Mean-field theory and entanglement in the XY model on a triangle with three tails

Each site has a spin ½ with Pauli matrices X, Y, Z, and a string is a product of these. Is the lowest energy of a product of single-site states also a lower bound on the lowest eigenvalue E₀?
  (a) H = −X₁X₂ − X₁X₃ − 2X₁X₄ − X₂X₃ − 2X₂X₅ − 2X₃X₆ − 3Y₁Y₂ − 3Y₁Y₃ − 3Y₁Y₄ − 3Y₂Y₃ − 3Y₂Y₅ − 3Y₃Y₆
  (b) H = −4X₁X₂ − 4X₁X₃ − 4X₁X₄ − 4X₂X₃ − 4X₂X₅ − 4X₃X₆ − 3Y₁Y₂ − 3Y₁Y₃ − 2Y₁Y₄ − 3Y₂Y₃ − 2Y₂Y₅ − 2Y₃Y₆

Bounds are rounded outwards (lower ones down, upper ones up). Percentages come from the rounded numbers as printed.

(a) Such a product, with Bloch vectors (xᵢ, yᵢ, zᵢ), has the energy E = −x₁x₂ − x₁x₃ − 2x₁x₄ − x₂x₃ − 2x₂x₅ − 2x₃x₆ − 3y₁y₂ − 3y₁y₃ − 3y₁y₄ − 3y₂y₃ − 3y₂y₅ − 3y₃y₆. Each vector has length at most 1, so with one Lagrange multiplier for each site,
  L = 9(x₁² + y₁²) + 9(x₂² + y₂²) + 9(x₃² + y₃²) + 3(x₄² + y₄²) + 3(x₅² + y₅²) + 3(x₆² + y₆²) ≤ 36,
and completing the squares gives
  2E + L = 3(−y₁ + y₄)² + 3(−y₂ + y₅)² + 3(−y₃ + y₆)² + (1/3)(−2x₁ + 3x₄)² + (1/3)(−2x₂ + 3x₅)² + (1/3)(−2x₃ + 3x₆)² + (3/2)(2y₁ − y₂ − y₃)² + (9/2)(y₂ − y₃)² + (1/69)(23x₁ − 3x₂ − 3x₃)² + (13/690)(20x₂ − 3x₃)² + (221/30)x₃².
So every product of single-site states, and every mixture of them, has E ≥ −18.

Now allow entanglement, and take these blocks side by side (unnormalized, with Z = 1 on ↑):
  2i|↑↑⟩ + 3|↑↓⟩ + 3|↓↑⟩ − 2i|↓↓⟩ on sites 1 and 4, with ⟨X₁⟩ = 0, ⟨Y₁⟩ = −12/13, ⟨X₁X₄⟩ = 5/13, ⟨Y₁Y₄⟩ = 1
  2i|↑↑⟩ + 3|↑↓⟩ + 3|↓↑⟩ − 2i|↓↓⟩ on sites 2 and 5, with ⟨X₂⟩ = 0, ⟨Y₂⟩ = −12/13, ⟨X₂X₅⟩ = 5/13, ⟨Y₂Y₅⟩ = 1
  2i|↑↑⟩ + 3|↑↓⟩ + 3|↓↑⟩ − 2i|↓↓⟩ on sites 3 and 6, with ⟨X₃⟩ = 0, ⟨Y₃⟩ = −12/13, ⟨X₃X₆⟩ = 5/13, ⟨Y₃Y₆⟩ = 1
A term's mean is the product of its parts' means in the blocks. This gives ⟨H⟩ = −2·(5/13) − 2·(5/13) − 2·(5/13) − 3·(−12/13)·(−12/13) − 3·(−12/13)·(−12/13) − 3 − 3·(−12/13)·(−12/13) − 3 − 3 = −3207/169 ≤ −18.9763. That is 5.4% deeper than the bound on products. So mean-field theory gives no lower bound, and every ground state is entangled.

On any set of mutually anticommuting strings P, Σ⟨P⟩² ≤ 1, because the operator Σ⟨P⟩P has the mean Σ⟨P⟩² and squares to that same number. These inequalities can be added with weights. The weighted sets
  1 × {X₁X₄, Y₁Y₂}
  1 × {X₁X₂, Y₁Y₄}
  1 × {X₂X₅, Y₂Y₃}
  1 × {X₂X₃, Y₂Y₅}
  1 × {X₃X₆, Y₁Y₃}
  1 × {X₁X₃, Y₃Y₆}
add up to ⟨X₁X₂⟩² + ⟨X₁X₃⟩² + ⟨X₁X₄⟩² + ⟨X₂X₃⟩² + ⟨X₂X₅⟩² + ⟨X₃X₆⟩² + ⟨Y₁Y₂⟩² + ⟨Y₁Y₃⟩² + ⟨Y₁Y₄⟩² + ⟨Y₂Y₃⟩² + ⟨Y₂Y₅⟩² + ⟨Y₃Y₆⟩² ≤ 6. By Cauchy–Schwarz, with each squared coupling divided by its coefficient in that sum,
  ⟨H⟩² ≤ 6·(1 + 1 + 4 + 1 + 4 + 4 + 9 + 9 + 9 + 9 + 9 + 9) = 414,
so all states have ⟨H⟩ ≥ −3√46 ≥ −20.3470.

Hence −20.3470 ≤ E₀ ≤ −18.9763, a gap of 7.2% of the trial energy's depth below the spectrum's mean (at 0). Numerically (uncertified) E₀ ≈ −19.4574, so the lower bound has 65% of the slack.

(b) Here E = −4x₁x₂ − 4x₁x₃ − 4x₁x₄ − 4x₂x₃ − 4x₂x₅ − 4x₃x₆ − 3y₁y₂ − 3y₁y₃ − 2y₁y₄ − 3y₂y₃ − 2y₂y₅ − 2y₃y₆. With
  L = 12(x₁² + y₁²) + 12(x₂² + y₂²) + 12(x₃² + y₃²) + 4(x₄² + y₄²) + 4(x₅² + y₅²) + 4(x₆² + y₆²) ≤ 48,
we have
  2E + L = 4(−x₁ + x₄)² + 4(−x₂ + x₅)² + 4(−x₃ + x₆)² + (−y₁ + 2y₄)² + (−y₂ + 2y₅)² + (−y₃ + 2y₆)² + 2(2x₁ − x₂ − x₃)² + 6(x₂ − x₃)² + (1/11)(11y₁ − 3y₂ − 3y₃)² + (7/44)(8y₂ − 3y₃)² + (35/4)y₃².
So every product of single-site states has E ≥ −24.

Now allow entanglement, and take these blocks side by side:
  3|↑↑↑⟩ − 5|↑↑↓⟩ − 5|↑↓↑⟩ + 5|↑↓↓⟩ − 5|↓↑↑⟩ + 5|↓↑↓⟩ + 5|↓↓↑⟩ − 3|↓↓↓⟩ on sites 1, 2 and 3, with ⟨X₁⟩ = ⟨X₂⟩ = ⟨X₃⟩ = −20/21, ⟨Y₁⟩ = ⟨Y₂⟩ = ⟨Y₃⟩ = 0, ⟨X₁X₂⟩ = ⟨X₁X₃⟩ = ⟨X₂X₃⟩ = 20/21, ⟨Y₁Y₂⟩ = ⟨Y₁Y₃⟩ = ⟨Y₂Y₃⟩ = 5/21
  |↑⟩ − |↓⟩ on site 4, with ⟨X₄⟩ = −1, ⟨Y₄⟩ = 0
  |↑⟩ − |↓⟩ on site 5, with ⟨X₅⟩ = −1, ⟨Y₅⟩ = 0
  |↑⟩ − |↓⟩ on site 6, with ⟨X₆⟩ = −1, ⟨Y₆⟩ = 0
This gives ⟨H⟩ = −4·(20/21) − 4·(20/21) − 4·(−20/21)·(−1) − 4·(20/21) − 4·(−20/21)·(−1) − 4·(−20/21)·(−1) − 3·(5/21) − 3·(5/21) − 3·(5/21) = −25. That is 4.2% deeper than the bound on products, so the ground state is entangled.

The weighted sets
  1 × {X₁X₃, Y₁Y₂}
  2 × {X₂X₃, Y₁Y₂}
  2 × {X₁X₄, Y₁Y₂}
  2 × {X₁X₄, Y₁Y₃}
  3 × {X₁X₂, Y₁Y₄}
  4 × {X₂X₅, Y₂Y₃}
  1 × {X₁X₂, Y₂Y₅}
  2 × {X₂X₃, Y₂Y₅}
  3 × {X₃X₆, Y₁Y₃}
  1 × {X₃X₆, Y₂Y₃}
  3 × {X₁X₃, Y₃Y₆}
add up to 4⟨X₁X₂⟩² + 4⟨X₁X₃⟩² + 4⟨X₁X₄⟩² + 4⟨X₂X₃⟩² + 4⟨X₂X₅⟩² + 4⟨X₃X₆⟩² + 5⟨Y₁Y₂⟩² + 5⟨Y₁Y₃⟩² + 3⟨Y₁Y₄⟩² + 5⟨Y₂Y₃⟩² + 3⟨Y₂Y₅⟩² + 3⟨Y₃Y₆⟩² ≤ 24. By Cauchy–Schwarz,
  ⟨H⟩² ≤ 24·(16/4 + 16/4 + 16/4 + 16/4 + 16/4 + 16/4 + 9/5 + 9/5 + 4/3 + 9/5 + 4/3 + 4/3) = 4008/5,
so all states have ⟨H⟩ ≥ −28.3126.

Hence −28.3126 ≤ E₀ ≤ −25, a gap of 13% of the trial energy's depth below the spectrum's mean (at 0). Numerically E₀ ≈ −26.0710, so the lower bound has 68% of the slack.